CO¹³⁺ at a bond length of 0.5, 5dδ state: a lower bound for an excited state, by cutting at its nodes

An electron moves around two fixed nuclei on the z axis: A, of charge 8, at z = −0.25, and B, of charge 6, at z = 0.25. Its distances are a from A and b from B. In atomic units, without the constant Coulomb energy between A and B,
  H = −∇²/2 + V, with V = −8/a − 6/b.
Use the prolate spheroidal coordinates λ = 2(a + b) and μ = 2(a − b), and let p = λ² − μ², so that λ ≥ 1, −1 ≤ μ ≤ 1 and V = 8μ/p − 56λ/p. The eigenfunctions with angular momentum 2 about the axis can be taken to be (x + iy)² times a function of λ times a function of μ. E is the energy of the one with two nodes in λ and no nodes in μ, named here by its united-atom limit. Numerically, E ≈ −3.68216 (computed). The task is to prove E ≥ −3.69 without a basis set.

With the factor (x + iy)² taken out, 0.125p(H + 3.69) acts as the sum of
  L = −(λ² − 1)∂²/∂λ² − 6λ∂/∂λ + 0.46125λ² − 7λ and
  M = −(1 − μ²)∂²/∂μ² + 6μ∂/∂μ + μ − 0.46125μ².
Let F be L's eigenvalue with two nodes, and G be M's with no nodes. If −3.69 is replaced by a higher energy, F + G falls, because p > 0, and it vanishes at E. So the claim is that F + G ≥ 0. Numerically F ≈ 0.1282 and G ≈ −0.0907, so the two lower bounds can afford to lose 0.0375 between them.

To bound an eigenvalue with n nodes, cut the range at any n points. Vanishing there is n conditions, so by the min–max principle the eigenvalue is at least the lowest of the pieces' own lowest eigenvalues, for functions that vanish at the cuts. Nothing is lost if the cuts are at the true nodes. By Barta's inequality, a piece's lowest eigenvalue is at least the infimum of w = Lφ/φ, or Mφ/φ, for any smooth φ that is positive inside it. Take φ to be exp(−S) times a factor that vanishes at the cuts, with separate coefficients in S on each piece. Each round works on one variable, and first tries moving its cuts, if any are free to move. If there are none, or that wins back too little of the loss, it adds a term instead. The terms to try are drawn at random from a short list, with some constants sized from the computed mean of λ on its outermost piece. They are judged by the total over the pieces, since moving the cuts can share out a gain. Optimized values are only computed. The losses come from the printed numbers, as does the final percentage, which is rounded up.

A hydrogen-like 5d orbital with this energy has its radial nodes at r ≈ 0.801 and 1.78. At that distance from the axis in the midplane, λ = √(1 + 16r²), so first cut at λ = 3.4 and 7.2. With only λ in S, some piece has no bound (computed), so include ln(λ) too.
On 1 ≤ λ ≤ 3.4, with φ = (3.4 − λ) exp(−αλ − β ln(λ)),
  w = −β(λ² − 1)/λ² + 6β + (6α − 7)λ + 0.46125λ² − 2β(λ² − 1)/(λ(3.4 − λ)) − 2α(λ² − 1)/(3.4 − λ) + 6λ/(3.4 − λ) − (β/λ + α)²(λ² − 1).
The best choice is α ≈ 0.929 and β ≈ −0.102, for which inf w ≈ 0.92.
On 3.4 ≤ λ ≤ 7.2, with φ = (7.2 − λ)(λ − 3.4) exp(−αλ − β ln(λ)),
  w = −β(λ² − 1)/λ² + 6β + (6α − 7)λ + 0.46125λ² + 2β(10.6 − 2λ)(λ² − 1)/(λ(7.2 − λ)(λ − 3.4)) − (2 + 63.6λ − 14λ²)/((7.2 − λ)(λ − 3.4)) + 2α(10.6 − 2λ)(λ² − 1)/((7.2 − λ)(λ − 3.4)) − (β/λ + α)²(λ² − 1).
The best choice is α ≈ 0.655 and β ≈ 0.163, for which inf w ≈ −0.23.
On λ ≥ 7.2, with φ = (λ − 7.2) exp(−αλ − β ln(λ)),
  w = −β(λ² − 1)/λ² + 6β + (6α − 7)λ + 0.46125λ² + 2β(λ² − 1)/(λ(λ − 7.2)) + 2α(λ² − 1)/(λ − 7.2) − 6λ/(λ − 7.2) − (β/λ + α)²(λ² − 1).
The best choice is α ≈ 0.6791 and β ≈ −1.473, for which inf w ≈ −2.37.

μ needs no cut.
On −1 ≤ μ ≤ 1, with φ = exp(−αμ),
  w = −α²(1 − μ²) + (1 − 6α)μ − 0.46125μ².
The best choice is α ≈ 0.167, for which inf w ≈ −0.46.

Round 1. The bounds lose 2.5 on F and 0.37 on G, so work on F. The lowest piece is λ ≥ 7.2. A piece's level rises as it shrinks, so adjust the cuts numerically, towards equal bounds. Rounded, the new cuts are at λ = 3.655 and 7.633, and inf w on the pieces is −0.116, −0.117 and −0.114.

Round 2. The bounds lose 0.25 on F and 0.37 on G, so work on G. The best S is about 0.1667μ, for which w is −0.38, −0.14, −0.03, −0.10 and −0.31 at μ = −0.9, −0.5, 0, 0.4 and 0.8. Try another term in S:
  term | inf w
  μ⁴ | −0.1732
  ln(2 − μ) | −0.1185
  μ² | −0.0932
  ln(1 + μ²) | −0.1365
  μ⁶ | −0.2254
Keep μ², so that S = αμ + βμ².

Round 3. The bounds lose 0.25 on F and 0.0025 on G, so work on F. An attempt to move the cuts gains little. The piece whose bound is furthest below its own computed level is λ ≥ 7.633, where the best S is about 0.6791λ − 1.63 ln(λ), for which w is 23.72, 0.32, 0.60, 5.93 and 17.56 at λ = 7.9, 9.8, 13.5, 22.8 and 41. Try another term in S:
  term | inf w on each piece
  1/λ | −0.026, −0.116, 0.641
  ln(10 + λ) | −0.010, −0.116, 0.609
  ln(1 + λ) | −0.020, −0.116, 0.635
  1/(1 + λ) | −0.090, −0.116, 0.629
  λ² | −0.006, −0.116, −0.114
On the unbounded piece, λ² or λ³ would send w to −∞, so neither is ever used there, and the last entry in such a row is just the old bound.
Keep ln(1 + λ), whose unrounded total is as high as any, so that S = αλ + β ln(λ) + γ ln(1 + λ).

Round 4. The bounds lose 0.24 on F and 0.0025 on G, so work on F. The lowest piece is 3.655 ≤ λ ≤ 7.633. A piece's level rises as it shrinks, so adjust the cuts numerically, towards equal bounds. Rounded, the new cuts are at λ = 3.622 and 7.545, and inf w on the pieces is 0.1064, 0.1105 and 0.1082.

The bounds are now about 0.1064 and −0.0932, whose sum is safely positive. So it is enough to prove F ≥ 0.1 and G ≥ −0.1. On each piece, try subsets of the terms, and keep the fewest that leave room for rounding. Round their coefficients one at a time, optimizing the rest again. With these rounded coefficients, each piece's inequality is one for a polynomial on an interval, and is proved by Bernstein subdivision:
  1 ≤ λ ≤ 3.622: φ = (3.622 − λ) exp(−S) with S = 1.08λ + 0.5 ln(λ) − 1.6 ln(1 + λ) gives w ≥ 0.1
  3.622 ≤ λ ≤ 7.545: φ = (7.545 − λ)(λ − 3.622) exp(−S) with S = 0.68λ − 0.176 ln(1 + λ) gives w ≥ 0.1
  λ ≥ 7.545: φ = (λ − 7.545) exp(−S) with S = 0.6393λ − 14.95 ln(λ) + 15 ln(1 + λ) gives w ≥ 0.1
  −1 ≤ μ ≤ 1: φ = exp(−S) with S = 0.17μ − 0.032μ² gives w ≥ −0.1
Hence F + G ≥ 0, and E ≥ −3.69, which is within 0.22% of the computed E.